Two electrons in a plane and a fixed charge of −1 in a cavity of radius 1.5, antisymmetric: a lower bound from the local energy, built term by term

Electrons 1 and 2 move in the xy plane around a fixed centre of charge −1. Their distances from it are a and b, and from each other u, and ∇ acts on the coordinates of both. A hard wall confines them to a ≤ 1.5 and b ≤ 1.5. E is the lowest level with orbital angular momentum 0 whose spatial wave function is antisymmetric in 1 and 2 and even under y → −y. In atomic units
  H = −∇²/2 + V, with V = 1/a + 1/b + 1/u.
A large variational calculation gives E ≈ 13.74962 (computed). The task is to prove a lower bound without a basis set.

Use Hylleraas's coordinates s = a + b, t = a − b and u. Let p = ab, and let c = (a² + b² − u²)/(2ab) be the cosine of the angle at the centre. So V = 1/u + s/p, and the configurations are |t| ≤ u ≤ s, with a ≤ 1.5 and b ≤ 1.5. The lowest state is unique and has no nodes beyond those that its symmetry forces, so it is χ times a function of s, t and u that is even in t, where χ = st. As ∇²χ = 0, ∇²(χf) = χΔf, where Δf = ∇²f + 2∇χ·∇f/χ. Then
  |∇s|² = 2, |∇t|² = 2, |∇u|² = 2, ∇s·∇t = 0, ∇s·∇u = s(1 − c)/u, ∇t·∇u = t(1 + c)/u, Δs = 4/s + s/p, Δt = 4/t − t/p, Δu = 6/u.

The local energy of φ = χ exp(−S) is
  W = Hφ/φ = V + ΔS/2 − |∇S|²/2.
For any state ψ of this form, integration by parts gives ⟨ψ|H − W|ψ⟩ = ∫|∇ψ − ψ∇φ/φ|²/2 ≥ 0, so E ≥ inf W (Barta's inequality). Here S must be finite inside the region. It may have cusps, but no kink across a surface, which would add a delta function to W. W is concave in the coefficients of S, so optimizing them is a convex problem with one constraint for each configuration, and only a few constraints are active. Adding a multiple of f to S changes W at the rate Δf/2 − ∇S·∇f. It can raise the best bound by at most its coefficient times the sum of these rates, weighted by the active constraints' Lagrange multipliers. Limits are for ε → 0⁺. Where W diverges, the constraint is that its leading coefficient is not negative, and the rates are those of that coefficient. The rates use the printed coefficients. Multipliers and optimized values are only computed. The multipliers add up to 1, apart from those where W diverges, and negligible ones are left out. “Proved” means that W ≥ the bound, with its denominators cleared, was verified rigorously for all configurations by Bernstein subdivision. Proved bounds are rounded down, and the gaps and their percentages come from the bounds and E as printed.

Start with S = αs + βu + γ(ln(2.25 − a²) + ln(2.25 − b²)), for which
  ∂S/∂s = α − γa/(2.25 − a²) − γb/(2.25 − b²),
  ∂S/∂t = −γa/(2.25 − a²) + γb/(2.25 − b²),
  ∂S/∂u = β,
  ΔS = 4α/s + 6β/u + αs/p − 4γ/(2.25 − a²) − 4γa/(s(2.25 − a²)) − 4γa/(t(2.25 − a²)) − 4γa²/(2.25 − a²)² − 4γ/(2.25 − b²) − 4γb/(s(2.25 − b²)) + 4γb/(t(2.25 − b²)) − 4γb²/(2.25 − b²)².
With γ = −1, β = −0.2 and α = 0.6, E ≥ 9.1 is proved, which leaves a gap of 4.6 to the computed E.
At the optimum, the active constraints are:
  (1) s = 1.5, t = 0, u = 1.32 (123° apart as seen from the centre): multiplier 1
  (2) s = 2 − ε, t = 1, u = 1 (electron 1 at the wall, in line on the same side of the centre): ε²W → −2γ² − 2γ, multiplier 2

Each new term comes from a scan of simple ones, with constants sized from the variational wave function. Every candidate in turn is added, with all the coefficients roughly optimized, and one is picked by how much of the gap it closes, with a penalty for a long Δf. The other candidates shown are sampled afterwards, favouring those that gain, but leaving out any that beat it or nearly tie. Pairs of the candidates shown are tried too, though some may be skipped. A pair is kept only if it looks clearly better than those tried that include the term picked and have no tiny coefficient. The search also tries dropping a term that it added earlier, or changing any constant in it. These tries are reported only when they are adopted.

Round 1. About 110 candidates are tried for a term δf, including these:
  f = t²/(2 + s)², Δf = 12/(2 + s)² − 2t²/(p(2 + s)²) − 8t²/(s(2 + s)³) − 2st²/(p(2 + s)³) + 12t²/(2 + s)⁴.
  f = u(s² + t²), Δf = 2(3s² + 3t² + 20u²)/u.
  f = t²/(5 + s²), Δf = 12/(5 + s²) − 2t²/(p(5 + s²)) − 12t²/(5 + s²)² − 2s²t²/(p(5 + s²)²) + 16s²t²/(5 + s²)³.
  f = t⁴/s³, Δf = 40t²/s³ + 12t⁴/s⁵ − 7t⁴/(s³p).
  f = a² + b², Δf = 16.
  f = u²/(5 + s)², Δf = 16/(5 + s)² − 8s(1 − c)/(5 + s)³ − 8u²/(s(5 + s)³) − 2su²/(p(5 + s)³) + 12u²/(5 + s)⁴.
One more from the sample is left out, because its weighted sum of rates is unreliable.
With all the coefficients optimized again:
  f | rates at (1), (2) | weighted sum | best δ | bound
  t²/(2 + s)² | 0.49, 0 | 0.49 | 6.7 | 12.2
  u(s² + t²) | 16, 0 | 16 | 0.13 | 10.9
  t²/(5 + s²) | 0.83, 0 | 0.83 | 3.9 | 12.2
  t⁴/s³ | 0, 0 | 0 | no gain (meaning under about 1% of what is left to gain)
  a² + b² | 4.1, 0 | 4.1 | 1.0 | 13.1
  u²/(5 + s)² | 0.022, 0 | 0.022 | no gain
Keep a² + b², so that S = αs + βu + γ(ln(2.25 − a²) + ln(2.25 − b²)) + δ(a² + b²).
With δ = 1, γ = −1, β = −0.2 and α = −0.9, E ≥ 13.02 is proved, which leaves a gap of 0.73.
At the optimum, the active constraints are:
  (1) s = 1.65, t = 0.73, u = 1.26 (88° apart as seen from the centre): multiplier 0.79
  (2) s = 0.63, t = 0, u = 0.63 (in line on opposite sides of the centre): multiplier 0.21
  (3) s = 2 − ε, t = 1, u = 1 (electron 1 at the wall, in line on the same side of the centre): ε²W → −2γ² − 2γ, multiplier 0.76

Round 2. About 100 candidates are tried for a term ηf, including these:
  f = t²/(0.5 + s)³, Δf = 12/(0.5 + s)³ − 2t²/(p(0.5 + s)³) − 12t²/(s(0.5 + s)⁴) − 3st²/(p(0.5 + s)⁴) + 24t²/(0.5 + s)⁵.
  f = t²/s, Δf = 12/s − 3t²/(sp).
  f = st²/(1 + s² + t²), Δf = 12s/(1 + s² + t²) + 4t²/(s(1 + s² + t²)) − st²/(p(1 + s² + t²)) − 48st²/(1 + s² + t²)² − 2s³t²/(p(1 + s² + t²)²) + 2st⁴/(p(1 + s² + t²)²) + 16s³t²/(1 + s² + t²)³ + 16st⁴/(1 + s² + t²)³.
  f = t², Δf = 12 − 2t²/p.
With all the coefficients optimized again:
  f | rates at (1), (2), (3) | weighted sum | best η | bound
  t²/(0.5 + s)³ | 0.23, 4.2, 0 | 1.1 | 0.27 | 13.27
  t²/s | 0.33, 9.5, 0 | 2.3 | 0.091 | 13.18
  st²/(1 + s² + t²) | −0.47, 2.7, 0 | 0.20 | no gain
  t² | −0.44, 6, 0 | 0.91 | 0.056 | 13.07
Keep t²/(0.5 + s)³, so that S = αs + βu + γ(ln(2.25 − a²) + ln(2.25 − b²)) + δ(a² + b²) + ηt²/(0.5 + s)³.
With η = 0.3, δ = 1.05, γ = −1, β = −0.28 and α = −1.03, E ≥ 13.26 is proved, which leaves a gap of 0.49.
At the optimum, the active constraints are:
  (1) s = 1.48, t = 0.86, u = 1.48 (in line on opposite sides of the centre): multiplier 0.82
  (2) s = 1.71, t = 0.02, u = 0.49 (33° apart as seen from the centre): multiplier 0.17
  (3) s = 0.8, t = 0, u = 0.8 (in line on opposite sides of the centre): multiplier 0.01
  (4) s = 2 − ε, t = 1, u = 1 (electron 1 at the wall, in line on the same side of the centre): ε²W → −2γ² − 2γ, multiplier 1
  (5) s = ε, t = 0, u = ε (both at the centre, in line on opposite sides of the centre): εW → 4α + 3β + 5, multiplier 0.015

Round 3. About 100 candidates are tried for a term ζf, including these:
  f = s²u, Δf = 2s²(5 − 2c)/u + 12u + 2s²u/p.
  f = t²u/s², Δf = 2t²(3 + 4c)/(s²u) + 12u/s² + 4t²u/s⁴ − 4t²u/(s²p).
  f = t².
  f = u²/(2 + s)³, Δf = 16/(2 + s)³ − 12s(1 − c)/(2 + s)⁴ − 12u²/(s(2 + s)⁴) − 3su²/(p(2 + s)⁴) + 24u²/(2 + s)⁵.
  f = s³, Δf = 24s + 3s³/p.
With all the coefficients optimized again:
  f | rates at (1), (2), (3), (4), (5) | weighted sum | best ζ | bound
  s²u | 6.2, 17, 14, 0, 0 | 8.1 | 0.045 | 13.44
  t²u/s² | −2.3, 1.0, 7.5, 0, 6 | −1.6 | −0.026 | 13.29
  t² | −3.4, 6.0, 6, 0, 0 | −1.7 | −0.052 | 13.33
  u²/(2 + s)³ | −0.12, 0.15, 0.10, 0, 0 | −0.072 | −0.88 | 13.29
  s³ | 9.2, −1.0, 15, 0, 0 | 7.5 | 0.026 | 13.43
Keep s²u, so that S = αs + βu + γ(ln(2.25 − a²) + ln(2.25 − b²)) + δ(a² + b²) + ηt²/(0.5 + s)³ + ζs²u.
With ζ = 0.044, η = 0.52, δ = 0.93, γ = −1, β = −0.27 and α = −1.04, E ≥ 13.42 is proved, which leaves a gap of 0.33.
At the optimum, the active constraints are:
  (1) s = 1.53, t = 0.68, u = 1.06 (73° apart as seen from the centre): multiplier 0.86
  (2) s = 1.83, t = 0.68, u = 1.83 (in line on opposite sides of the centre): multiplier 0.14
  (3) s = 2 − ε, t = 1, u = 1 (electron 1 at the wall, in line on the same side of the centre): ε²W → −2γ² − 2γ, multiplier 1
  (4) s = ε, t = 0, u = ε (both at the centre, in line on opposite sides of the centre): εW → 4α + 3β + 5, multiplier 0.16
  (5) s = 0.3 + ε, t = 0.3, u = 0.3 (electron 2 at the centre, in line on the same side of the centre): εW → α + 9ζ/50 − 1875η/1024 + 2, multiplier 0.16

Round 4. About 100 candidates are tried for a term κf, including these:
  f = u(s² + t²).
  f = ln(2 + s²), Δf = 12/(2 + s²) + 2s²/(p(2 + s²)) − 8s²/(2 + s²)².
  f = u³/s², Δf = 6u(3 + 2c)/s² + 4u³/s⁴ − 2u³/(s²p).
  f = t²/(1 + s²), Δf = 12/(1 + s²) − 2t²/(p(1 + s²)) − 12t²/(1 + s²)² − 2s²t²/(p(1 + s²)²) + 16s²t²/(1 + s²)³.
  f = t²/(3 + u), Δf = 12/(3 + u) − 2t²/(p(3 + u)) − 2t²(5 + 2c)/(u(3 + u)²) + 4t²/(3 + u)³.
  f = t⁴/(0.5 + s)³, Δf = 40t²/(0.5 + s)³ − 4t⁴/(p(0.5 + s)³) − 12t⁴/(s(0.5 + s)⁴) − 3st⁴/(p(0.5 + s)⁴) + 24t⁴/(0.5 + s)⁵.
With all the coefficients optimized again:
  f | rates at (1), (2), (3), (4), (5) | weighted sum | best κ | bound
  u(s² + t²) | 6.1, −31, 0, 0, 0 | 0.91 | 0.0070 | 13.45
  ln(2 + s²) | −0.33, −2.5, 0, 0, 0.29 | −0.59 | −1.2 | 13.50
  u³/s² | 2.5, −5.7, 0, 1, −2 | 1.2 | 0.017 | 13.45
  t²/(1 + s²) | 0.47, 0.25, 0, 0, −0.60 | 0.34 | 0.11 | 13.46
  t²/(3 + u) | 0.16, −0.063, 0, 0, −0.18 | 0.10 | no gain
  t⁴/(0.5 + s)³ | 0.63, 0.35, 0, 0, −0.27 | 0.55 | 0.16 | 13.49
Keep ln(2 + s²), so that S = αs + βu + γ(ln(2.25 − a²) + ln(2.25 − b²)) + δ(a² + b²) + ηt²/(0.5 + s)³ + ζs²u + κ ln(2 + s²).
With κ = −1, ζ = 0.04, η = 0.7, δ = 0.96, γ = −1, β = −0.33 and α = −0.306, E ≥ 13.49 is proved, which leaves a gap of 0.26.
At the optimum, the active constraints are:
  (1) s = 1.49, t = 0.71, u = 0.92 (53° apart as seen from the centre): multiplier 0.69
  (2) s = 1.07, t = 0.73, u = 1.07 (in line on opposite sides of the centre): multiplier 0.18
  (3) s = 1.88, t = 0.79, u = 1.88 (in line on opposite sides of the centre): multiplier 0.13
  (4) s = 2 − ε, t = 1, u = 1 (electron 1 at the wall, in line on the same side of the centre): ε²W → −2γ² − 2γ, multiplier 0.52
  (5) s = ε + ε², t = 0, u = ε² (both at the centre, in the same direction from the centre): ε²W → 3β + 1, multiplier 0.016

Round 5. About 90 candidates are tried for a term νf, including these:
  f = s²/(5 + s), Δf = 12/(5 + s) + 2s²/(p(5 + s)) − 12s/(5 + s)² − s³/(p(5 + s)²) + 4s²/(5 + s)³.
  f = t²/(2 + s)².
  f = t²/(0.5 + s)², Δf = 12/(0.5 + s)² − 2t²/(p(0.5 + s)²) − 8t²/(s(0.5 + s)³) − 2st²/(p(0.5 + s)³) + 12t²/(0.5 + s)⁴.
  f = t⁴/(0.5 + s)⁴, Δf = 40t²/(0.5 + s)⁴ − 4t⁴/(p(0.5 + s)⁴) − 16t⁴/(s(0.5 + s)⁵) − 4st⁴/(p(0.5 + s)⁵) + 40t⁴/(0.5 + s)⁶.
  f = t⁴/(2 + s)⁴, Δf = 40t²/(2 + s)⁴ − 4t⁴/(p(2 + s)⁴) − 16t⁴/(s(2 + s)⁵) − 4st⁴/(p(2 + s)⁵) + 40t⁴/(2 + s)⁶.
With all the coefficients optimized again:
  f | rates at (1), (2), (3), (4), (5) | weighted sum | best ν | bound
  s²/(5 + s) | 0.11, 1.7, −2.5, 0, 0 | 0.057 | 0.25 | 13.511
  t²/(2 + s)² | 0.064, −0.34, −0.24, 0, 0 | −0.048 | −0.43 | 13.512
  t²/(0.5 + s)² | 0.34, −1.5, −0.36, 0, 0 | −0.082 | −0.19 | 13.511
  t⁴/(0.5 + s)⁴ | 0.38, 0.20, 0.094, 0, 0 | 0.31 | 0.22 | 13.548
  t⁴/(2 + s)⁴ | 0.034, 0.013, 0.0032, 0, 0 | 0.026 | 2.8 | 13.556
Keep t⁴/(2 + s)⁴, so that S = αs + βu + γ(ln(2.25 − a²) + ln(2.25 − b²)) + δ(a² + b²) + ηt²/(0.5 + s)³ + ζs²u + κ ln(2 + s²) + νt⁴/(2 + s)⁴.
With ν = 3, κ = −0.9, ζ = 0.04, η = 0.7, δ = 0.92, γ = −1, β = −0.29 and α = −0.342, E ≥ 13.551 is proved, which leaves a gap of 0.20.

So far, S = −0.342s − 0.29u − (ln(2.25 − a²) + ln(2.25 − b²)) + 0.92(a² + b²) + 0.7t²/(0.5 + s)³ + 0.04s²u − 0.9 ln(2 + s²) + 3t⁴/(2 + s)⁴
gives E ≥ 13.551. The gap is 4.3% of the first one. Optimized, all the terms give 13.556, and leaving out one that was added earlier would give:
  without a² + b²: 11.95
  without t²/(0.5 + s)³: 13.12
  without s²u: 13.32
  without ln(2 + s²): 13.50

The search went further. Those steps are left out, as each gained little or was not proved, but they did lead to a better bound. The best one proved is E ≥ 13.57, which leaves a gap of 0.18, and comes from
  S = −0.526s − 0.275u − (ln(2.25 − a²) + ln(2.25 − b²)) + 0.93(a² + b²) + 0.64t²/(0.5 + s)³ + 0.03s²u − 0.7 ln(2 + s²) + 3t⁴/(2 + s)⁴ + 0.01s³.